Quantum bond vibrations in an acyclic C₁₃H₁₅⁺ skeleton

In a Su–Schrieffer–Heeger model without Coulomb terms, 12 π electrons in all, each of spin ½, move on 13 carbon atoms, bonded along 1–2–3–4–5–6–7–8, 3–13, 4–12, 5–11, 6–9–10. The one-electron matrix h has −t on each of the 12 bonds, and each t is the coordinate of its own untruncated oscillator, with the potential (t − 1)²/κ and the quantum ω. In units of an unstrained bond's hopping, κ = 0.6 and ω = 0.05. Enclose the ground energy E, counted from the free oscillators' zero-point energy.

Bounds are rounded outwards (lower ones down, upper ones up), and both terms of a bond's energy are rounded so as to lower it. The tables' gaps come from the printed numbers.

At t = 1, det(x + h) = x(x − 1)(x + 1)(x⁴ − 4x² + 2)(x⁶ − 7x⁴ + 10x² − 2). The occupied Hückel levels are −2.264, −1.848, −1.279, −1.000, −0.765, −0.488, which before rounding give −15.289. A Lewis structure that doubles 1–2, 3–13, 4–12, 5–11, 7–8, 9–10, at t = 1.6, gives E ≤ −6·2.6 = −15.6.

At any geometry the electrons' energy is at least −tr|X| − μ, with X = h − μ, and tr|X| ≤ tr(A + XA⁻¹X)/2 for every matrix A > 0. That is quadratic in the t's, so H lies above a set of softened harmonic oscillators. For μ = 0 and a diagonal A, each atom adds −A/2. A bond gains −ct², with c the mean of 1/A on its two atoms, and its ground energy is −c/(1 − κc) + (ω/2)(√(1 − κc) − 1).
A = 2, as in McClelland's bound, gives E ≥ −13·1 − 12(0.7143 + 0.0041) = −21.6208. Better, take A = 1.5 on the six atoms with one bond, 2.1 on the three atoms with two bonds and 2.4 on the four atoms with three bonds:
three bonds of type 1–2: c = 4/7, 1 − κc = 23/35, energy −0.8696 − 0.0048
three bonds of type 1–3: c = 13/24, 1 − κc = 27/40, energy −0.8025 − 0.0045
three bonds of type 2–3: c = 25/56, 1 − κc = 41/56, energy −0.6098 − 0.0037
three bonds of type 3–3: c = 5/12, 1 − κc = 3/4, energy −0.5556 − 0.0034
So E ≥ −(6·1.5 + 3·2.1 + 4·2.4)/2 − 3·0.8744 − 3·0.807 − 3·0.6135 − 3·0.559 = −21.0117.

From above, relaxing the bonds to t = 1 + κp, with p the bond order, moves the levels to −2.98, −2.51, −1.85, −1.51, −1.23, −0.86, at an elastic cost of 3.323. From the unrounded levels, that determinant gives E ≤ −18.562, and mixing in states with one phonon and one electron–hole pair gives E ≤ −18.578 (30 ms). The unrounded levels' HOMO–LUMO gap goes from 0.488 to 0.858. The tables give upper minus lower bound relative to the upper bound's gain over Hückel, here 3.289. The choice A = |X|, with μ at the Fermi level, makes the inequality exact at one geometry. At the relaxed one its diagonal is 1.46, 1.88, 2.15, 2.13, 2.15, 1.96, 1.91, 1.38, 1.91, 1.38, 1.30, 1.36, 1.34. The first two rows are worked above, and each later bound is a separate certificate with a full matrix A.
A | E ≥ | gap
a number | −21.6208 | 93%
by number of bonds | −21.0117 | 74%
|X| with every t ≈ 1.38 | −19.386 | 25%
|X| at the relaxed geometry | −18.649 | 2.2%
optimized (50 ms) | −18.648 | 2.1%

At the relaxed geometry the comparison potential touches the true one and is convex, so for classical nuclei that geometry is the global minimum (to 10⁻⁶ in energy). The optimized A leaves frequencies of 0.58, 0.58, 0.61, 0.62, 0.65, 0.70, 0.76, 0.81, 0.81, 0.83, 0.84, 0.86 times ω. Against the determinant it loses 0.086, 1.3% of that in the potential's minimum and 98.7% in zero-point energy, while the phonon admixture gains 0.016. Uncertified:
bonds | Hückel p | relaxed t | mean t in the lower bound
1–2 | 0.91 | 1.56 | 1.56
2–3 | 0.41 | 1.21 | 1.21
3–4 | 0.38 | 1.19 | 1.20
3–13 | 0.82 | 1.53 | 1.52
4–5 | 0.38 | 1.19 | 1.19
4–12 | 0.84 | 1.53 | 1.53
5–6 | 0.46 | 1.27 | 1.27
5–11 | 0.77 | 1.48 | 1.48
6–7, 6–9 | 0.51 | 1.29 | 1.29
7–8, 9–10 | 0.83 | 1.51 | 1.51

one change | range of relaxed t | E ≥, relaxed A | E ≥, optimized A | E ≤ | gap
ω = 0.03 | as above | −18.614 | −18.614 | −18.572 | 1.3%
ω = 0.3 | as above | −19.078 | −19.045 | −18.647 | 12%
ω = 0.5 | as above | −19.421 | −19.341 | −18.693 | 19%
ω = 1 | as above | −20.280 | −20.028 | −18.785 | 36%
κ = 0.1 | 1.04 to 1.09 | −15.845 | −15.845 | −15.830 | 2.8%
κ = 0.2 | 1.07 to 1.18 | −16.402 | −16.402 | −16.374 | 2.6%
κ = 0.3 | 1.10 to 1.28 | −16.961 | −16.961 | −16.921 | 2.5%
κ = 1.2 | 1.33 to 2.15 | −22.072 | −22.067 | −21.947 | 1.8%
κ = 1.5 | 1.38 to 2.44 | unstable | −23.799 | −23.652 | 1.8%